A spin-3 Bose gas with collision energies 0, 6, 6, 1: bounds for all particle numbers

N bosons of spin f = 3 share one spatial mode, so each has 7 states. With n_F the number of pairs of total spin F = 0, 2, 4, 6,
H = 6 n₂ + 6 n₄ + n₆.
Bound the ground-state energy E_N for every N, and the energy per pair e = lim 2E_N/N².

After allowing for any numerical error, bounds are rounded outwards (lower ones down, upper ones up). Gaps and percentages come from the printed numbers.

The energy per pair is linear in the fractions x_F of pairs with each F, and any condensate bounds it from above. In one Zeeman state the x_F are squared Clebsch–Gordan coefficients, and the energies are about 1 for |3⟩, 3.273 for |2⟩, 3.727 for |1⟩ and 2.978 for |0⟩. The lowest has x = (0, 0, 0, 1). Among all superpositions of two Zeeman states, the following have the two lowest interior minima. The state √p |2⟩ + √(1 − p) |1⟩ has (36/11) p² + (41/11) (1 − p)² + (42/11) p(1 − p), which is 207/77 ≤ 2.6884 at p = 4/7. The state √p |1⟩ + √(1 − p) |0⟩ has (41/11) p² + (688/231) (1 − p)² + (146/33) p(1 − p), which is 47321/17391 ≤ 2.7211 at p = 177/527. A search over all 7 amplitudes finds nothing below the best of these, so e ≤ 1.0000, with x ≈ (0, 0, 0, 1.000).

For k = 1, …, 6, the rank-k multipole's square, N + 2 Σ R_k(F) n_F with the 6j symbol R_k(F) = 7{3 3 F; 3 3 k}, isn't negative. So G_k = Σ R_k(F) x_F ≥ −1/(N − 1), which tends to 0. Minimizing over the x_F under such conditions bounds e from below. Start from e ≥ 0 at x₀ = 1, and each time impose the violated one that gains most.
1. G₅ = (−132 x₀ + 55 x₂ + 34 x₄ + x₆)/132 is −1 there. Imposing G₅ ≥ 0 gives e ≥ 0.9924, at x₀ = 1/133 and x₆ = 132/133. In its place, G₃ (which was −1.0) would give 0.8571 and G₁ (which was −1.0) would give 0.5714.
All 6 now hold. As Σ x_F = 1,
6 x₂ + 6 x₄ + x₆ = 132/133 + (132/133) G₅ + (611/133) x₂ + (632/133) x₄,
so for every N, (132/133) N(N − 1) − (132/133) N ≤ 2E_N ≤ N(N − 1).

Unrounded, the best condensate has G₁ ≈ 0.75, G₂ ≈ 0.42, G₃ ≈ 0.17, G₄ ≈ 0.045, G₅ ≈ 0.0076, G₆ ≈ 0.00058. Its excess of 0.0076 over 0.9924 comes from the certificate's terms (multiplier times value in the unrounded state), led by (132/133)·0.00758 for G₅ (99%). The other 1% is rounding.

Any q of the bosons have at least the q-particle ground energy, so that energy per pair also bounds e. It can be taken for the plain H, or after subtracting the best multiples of the G_k.
q | levels | e ≥, plain | e ≥, with G_k | gap | time
2 | 4 | 0.0000 | 0.9924 | 0.31% | <1 ms
3 | 8 | 0.9999 | 0.9999 | 0.0041% | 20 ms
4 | 18 | 0.9999 | 0.9999 | 0.0041% | 30 ms
6 | 58 | 0.9999 | 0.9999 | 0.0041% | 40 ms
8 | 151 | 0.9999 | 0.9999 | 0.0041% | 60 ms
12 | 676 | 0.9999 | 0.9999 | 0.0041% | 0.4 s
Gaps are shares of 97/28 − 1.0000, the gain over the mean pair energy. So 0.9999 ≤ e ≤ 1.0000, with the lower bound from the row q = 3, whose own certificate isn't printed.

At finite N, the bounds on E_N are:
N | ≥ (same certificate) | ≥ (linear program at this N) | ≤ (diagonalization) | ≤ (condensate)
8 | 23.8 | 23.8 | 28.0 | 28.0
9 | 31.2 | 31.2 | 36.0 | 36.0
12 | 59.5 | 59.5 | 66.0 | 66.0
16 | 111.1 | 111.1 | 120.0 | 120.0
24 | 262.0 | 262.0 | 276.0 | 276.0